Partition function of an Ising spin glass on a random graph

Spins σ = ±1 on sites a to m have H = −ΣJσσ′ over 23 bonds.
J = 1: bc, cf, hj, kl
J = −1: af, df, fm
J = 2: al, be, cd, ck, cl, cm, de, eg, gh
J = −2: ab, ak, bf, bi, bl, fi, fj
Bound ln Z at kT = 3.

Bounds are rounded outwards (lower ones down, upper ones up), and the gaps between them come from the printed numbers.

As a trial state, keep only the tree ab, al, be, cd, ck, cm, de, eg, fi, fj, gh, hj. Correlations multiply along it, with t₁ = tanh(1/3) = 0.3215 and t₂ = tanh(2/3) = 0.5828, so the other bonds' J⟨σσ⟩ are: af via beghj, −t₁t₂⁵; ak via bedc, 2t₂⁵; bc via ed, t₂³; bf via eghj, 2t₁t₂⁴; bi via eghjf, −2t₁t₂⁵; bl via a, 2t₂²; cf via deghj, −t₁t₂⁵; cl via deba, −2t₂⁵; df via eghj, t₁t₂⁴; fm via jhgedc, t₁t₂⁶; kl via cdeba, −t₂⁶. Gibbs–Bogoliubov adds (2t₂² + t₂³ + 3t₁t₂⁴ − 4t₁t₂⁵ − t₂⁶ + t₁t₂⁶)/T to 13 ln 2 + 11 ln cosh(2/3) + ln cosh(1/3), so ln Z ≥ 11.639. Retuning the tree's correlations gives 11.723, with ab moving most, to −0.80.

If a random tree contains each bond with probability ρ, then H is the mean of tree models with couplings J/ρ, and convexity bounds ln Z from above. With the three trees
ab, af, al, bc, be, bi, cd, ck, eg, fj, fm, gh
ak, be, cf, cl, cm, de, df, eg, fi, gh, hj, kl
al, bf, bi, bl, cd, ck, cl, cm, de, eg, fj, gh
equally likely, ln Z ≤ 13 ln 2 + (5/3) ln cosh(2) + (25/3) ln cosh(1) + 2 ln cosh(2/3) ≤ 15.250. Weighting all spanning trees by Π|J| makes ρ = |J| times the effective resistance: it runs from about 0.22 on bc to about 0.83 on eg. The unrounded values give 15.184.

Any n sites can hold Σρ ≤ n − 1, and within that limit the best ρ evens out |J|/ρ. Taking the densest part each time, and then contracting it, gives the bonds among a, b, c, f, i, k, l, with Σ|J| = 22 for six tree bonds; then be, cd, de, df, with Σ|J| = 7 for two tree bonds; then cm, fm, with Σ|J| = 3 for one tree bond; then eg, fj, gh, hj, with Σ|J| = 7 for three tree bonds. So ln Z ≤ 13 ln 2 + 6 ln cosh(11/9) + 2 ln cosh(7/6) + ln cosh(1) + 3 ln cosh(7/9) ≤ 15.079, whatever the signs.

Splitting Z by the relative signs of some spins merges them into one, which feels the sum of their fields. Each line bounds one branch's ln Z with its own best ρ, after any constant ΣJσσ′/T among the merged spins.
a = c: field −b + 2d + 4l + 2m; 12 ln 2 + ln cosh(4/3) + 5 ln cosh(16/15) + ln cosh(1) + 3 ln cosh(7/9) + ln cosh(1/3) ≤ 12.7692
a = −c: field −3b − 2d − 2f − 4k − 2m; 12 ln 2 + ln cosh(4/3) + 3 ln cosh(11/9) + 2 ln cosh(7/6) + 2 ln cosh(1) + 3 ln cosh(7/9) ≤ 13.6902
a = c = f: field −3b + d − 2i − 2j + 4l + m; 11 ln 2 + 2 ln cosh(3/2) + ln cosh(4/3) + 2 ln cosh(5/6) + 3 ln cosh(7/9) + 2 ln cosh(1/3) ≤ 11.607
a = c = −f: field b + 3d + 2i + 2j + 4l + 3m; 11 ln 2 + ln cosh(4/3) + 4 ln cosh(7/6) + ln cosh(1) + 3 ln cosh(7/9) + ln cosh(1/3) ≤ 11.914
a = −c = f: field −5b − 3d − 2i − 2j − 4k − 3m; −2/3 + 11 ln 2 + ln cosh(5/3) + 2 ln cosh(4/3) + 2 ln cosh(7/6) + 2 ln cosh(1) + 3 ln cosh(7/9) ≤ 12.210
a = −c = −f: field −b − d + 2i + 2j − 4k − m; 2/3 + 11 ln 2 + ln cosh(4/3) + 3 ln cosh(8/9) + 2 ln cosh(5/6) + 3 ln cosh(7/9) + ln cosh(1/3) ≤ 11.564
The table sums Z over these branches and those of further splits, giving each its own retuned tree for the lower bound. The spins are picked greedily for the upper bound, in an untimed search. Gaps are relative to ln Z − 13 ln 2, which by enumeration is 3.213.
spins merged | ln Z ≥ | ln Z ≤ | gap | time
ac | 11.826 | 14.026 | 68% | 0.07 s
acf | 12.068 | 13.245 | 37% | 0.1 s
acfb | 12.142 | 12.744 | 19% | 0.2 s
acfbd | 12.188 | 12.515 | 10% | 0.3 s
acfbdk | 12.195 | 12.318 | 3.8% | 0.5 s
acfbdki | 12.195 | 12.318 | 3.8% | 0.8 s
acfbdkil | 12.195 | 12.318 | 3.8% | 1 s

Of nine rings of 3 bonds, abf, akl, bcf, bcl, bfi, cdf and cfm are frustrated; of 17 rings of 4 bonds, abcl, ablk, afbl, afcl, akcl and bckl are frustrated. Enumeration gives the levels −25 (×4), −23 (×8), −21 (×22), −19 (×66), … and ln Z = 12.224. Bethe's choice ρ = 1 gives 12.713, which the bounds already show to be too high. At other temperatures, without branching, ln Z is bounded as follows.
T | tree ≥ | exact | reweighted ≤
12 | 9.17 | 9.25 | 9.46
6 | 9.68 | 9.92 | 10.74
3/2 | 18.43 | 18.93 | 26.91
3/4 | 34.79 | 34.88 | 52.70